Cutting benz[a]anthracene into fragments: lower bounds in the Hubbard model

The molecule is C₁₈H₁₂, with the SMILES c1ccc2cc3c(ccc4ccccc43)cc2c1. Its 18 carbons, numbered in that order, have one π orbital each, and the 21 bonds are 1–2–…–15, 16–17–18, 1–18, 4–17, 6–15, 7–16 and 10–15. The Hamiltonian is H = −t Σ hᵢⱼ + U Σ nᵢ↑nᵢ↓, where hᵢⱼ = Σσ (c†ᵢσ cⱼσ + h.c.) hops along a bond. Here t = 1 and U = 4, so energies are in units of t.

We bound E₀, the lowest energy of this finite lattice model with 18 π electrons, using interacting pieces of at most six atoms.

Bounds are rounded outwards (lower ones down, upper ones up), unless marked “about”. Gaps and percentages come from the printed numbers.

From above, the best determinant found, which breaks spin symmetry with |n↑ − n↓| up to 0.78, gives −9.686 and a matrix-product state of bond dimension 200 gives E₀ ≤ −11.834, with a hopping energy of −20.3. For a lower bound, put xᵢ = nᵢ − 1 and qᵢ = xᵢ²/2. Since Σxᵢ = 0, the on-site terms equal 4Σqᵢ. If H is cut into pieces, E₀ is at least the sum of their lowest eigenvalues, each taken over all electron numbers N and spins S (Anderson's bound).

Start with the stars (an atom and its neighbours). Each term is shared equally among those of the 18 pieces that contain it. Like pieces share a row.

piece | how many | N, S | energy ≥
−(1/2)(h₁₂ + h₂₃) + (4/3)(q₁ + q₂ + q₃) | 4 | 3, 1/2 | −0.7932
−(1/2)(h₁,₁₈ + h₁₇,₁₈) + (4/3)(q₁ + q₁₈) + q₁₇ | 6 | 3, 1/2 | −0.8247
−(1/2)(h₃₄ + h₄₅ + h₄,₁₇) + (4/3)(q₃ + q₅) + q₄ + q₁₇ | 4 | 4, 1 | −1.1152
−(1/2)(h₄₅ + h₅₆) + q₄ + q₆ + (4/3)q₅ | 2 | 3, 1/2 | −0.8558
−(1/2)(h₅₆ + h₆₇ + h₆,₁₅) + (4/3)q₅ + q₆ + q₇ + q₁₅ | 2 | 4, 1 | −1.1430

So E₀ ≥ −4×0.7932 − 6×0.8247 − 4×1.1152 − 2×0.8558 − 2×1.1430 = −16.5794. The pieces' ground states disagree: ⟨h₁₄,₁₅⟩ is 0.99 in {6, 10, 14, 15} but 1.32 in {13, 14, 15} (the trial state has 0.96), and ⟨q₆⟩ is 0.091 in {6, 10, 14, 15} but 0.183 in {5, 6, 7, 15} (the trial state has 0.133). Moving a little of a term to the piece where it contributes the higher energy raises the sum.

The next table tunes the shares, then adds a free-electron piece that spans the whole graph (its minimum is −Σ|one-electron levels|), and then lets overlapping pieces trade terms Sᵢ·Sⱼ, xᵢxⱼ and longer hops that cancel in the sum.

pieces | how many | atoms in each | equal | tuned | free piece | trades | gap/hopping energy | seconds
bonds | 21 | 2 | −27.76 | −27.70 | −20.93 | −20.93 | 45% | 4.3
stars | 18 | 3–4 | −16.58 | −14.42 | −14.42 | −14.37 | 12% | 5.6
connected triples | 30 | 3 | −18.25 | −16.62 | −16.25 | −16.24 | 22% | 14
hexagons | 4 | 6 | −14.85 | −14.77 | −14.64 | −14.55 | 13% | 8.5
connected sets of four | 49 | 4 | −18.05 | −14.10 | −14.10 | −13.57 | 8.6% | 64
bonds with all their neighbours | 21 | 4–6 | −16.19 | −13.72 | −13.72 | −13.16 | 6.5% | 73

For the bonds with all their neighbours, the three steps remove 57%, 0% and 13% of the equal shares' gap. The stars end above the hexagons, although the latter have up to six atoms. Without the free piece, the tuned bonds do worse than simply dropping U, which gives about −25.10.

Here is a whole certificate on the stars, with the shares from the column “tuned” rounded. A piece's slack is its mean in the trial state less its bound.

piece | copies | N, S | energy ≥ | slack
−0.5h₁₂ − 0.6h₂₃ − 0.2q₁ + 3.7q₂ + q₃ | 1 | 2, 0 or 4, 0 | −0.787 | 0.121
−0.5h₁₂ − 0.6h₁,₁₈ + 3.7q₁ − 0.2q₂ + q₁₈ | 1 | 2, 0 or 4, 0 | −0.787 | 0.121
−0.4h₁,₁₈ − 0.3h₁₇,₁₈ + 0.5q₁ − 0.1q₁₇ + 2.6q₁₈ | 1 | 2, 0 or 4, 0 | −0.495 | 0.096
−0.4h₂₃ − 0.3h₃₄ + 0.5q₂ + 2.5q₃ − 0.1q₄ | 1 | 2, 0 or 4, 0 | −0.505 | 0.095
−0.7h₃₄ − 0.8h₄₅ − 0.5h₄,₁₇ + 0.5q₃ + 4.3q₄ + q₅ − 0.1q₁₇ | 1 | 3, 1/2 or 5, 1/2 | −1.338 | 0.258
−0.2(h₄₅ + h₅₆) − 0.1q₄ + 1.8q₅ + 0.2q₆ | 1 | 2, 0 or 4, 0 | −0.266 | 0.081
−0.5h₄,₁₇ − 0.8h₁₆,₁₇ − 0.7h₁₇,₁₈ − 0.1q₄ + 1.2q₁₆ + 4.2q₁₇ + 0.4q₁₈ | 1 | 3, 1/2 or 5, 1/2 | −1.343 | 0.258
−0.8h₅₆ − 0.5(h₆₇ + h₆,₁₅) + 1.2q₅ + 3.9q₆ | 1 | tie, 3 to 5 electrons | −1.208 | 0.220
−0.5h₆₇ − 0.6h₇₈ − 0.8h₇,₁₆ − 0.1q₆ + 4.1q₇ + 0.2q₈ + 1.3q₁₆ | 1 | 3, 1/2 or 5, 1/2 | −1.265 | 0.236
−0.5(h₆,₁₅ + h₁₀,₁₅) − 0.7h₁₄,₁₅ + 0.7q₁₄ + 4.2q₁₅ | 1 | tie, 3 to 5 electrons | −1.106 | 0.225
−0.4h₇₈ − 0.5h₈₉ − 0.1q₇ + 3q₈ + 0.7q₉ | 1 | 3, 1/2 | −0.651 | 0.107
−0.2(h₇,₁₆ + h₁₆,₁₇) + 1.5q₁₆ | 1 | tie, 2 to 4 electrons | −0.304 | 0.074
−0.5h₈₉ − 0.4h₉,₁₀ + 0.8q₈ + 3q₉ − 0.1q₁₀ | 1 | 3, 1/2 | −0.641 | 0.107
−0.6h₉,₁₀ − 0.7h₁₀,₁₁ − 0.5h₁₀,₁₅ + 0.3q₉ + 4.2q₁₀ + 0.6q₁₁ − 0.1q₁₅ | 1 | 3, 1/2 or 5, 1/2 | −1.200 | 0.238
−0.3h₁₀,₁₁ − 0.4h₁₁,₁₂ − 0.1q₁₀ + 2.4q₁₁ + 0.4q₁₂ | 1 | 2, 0 or 4, 0 | −0.530 | 0.099
−0.6h₁₁,₁₂ − 0.5h₁₂,₁₃ + q₁₁ + 3.8q₁₂ − 0.2q₁₃ | 1 | 2, 0 or 4, 0 | −0.777 | 0.125
−0.5h₁₂,₁₃ − 0.6h₁₃,₁₄ − 0.2q₁₂ + 3.7q₁₃ + 0.8q₁₄ | 1 | 2, 0 or 4, 0 | −0.814 | 0.131
−0.4h₁₃,₁₄ − 0.3h₁₄,₁₅ + 0.5q₁₃ + 2.5q₁₄ − 0.1q₁₅ | 1 | 2, 0 or 4, 0 | −0.505 | 0.096

So E₀ ≥ −0.787 − 0.787 − 0.495 − 0.505 − 1.338 − 0.266 − 1.343 − 1.208 − 1.265 − 1.106 − 0.651 − 0.304 − 0.641 − 1.200 − 0.530 − 0.777 − 0.814 − 0.505 = −14.522. The slacks add up to 2.688, which is this certificate's gap, and 10% of that lies in the piece on {3, 4, 5, 17}. The best entry in the table of all the cuts gives −13.16 ≤ E₀ ≤ −11.834.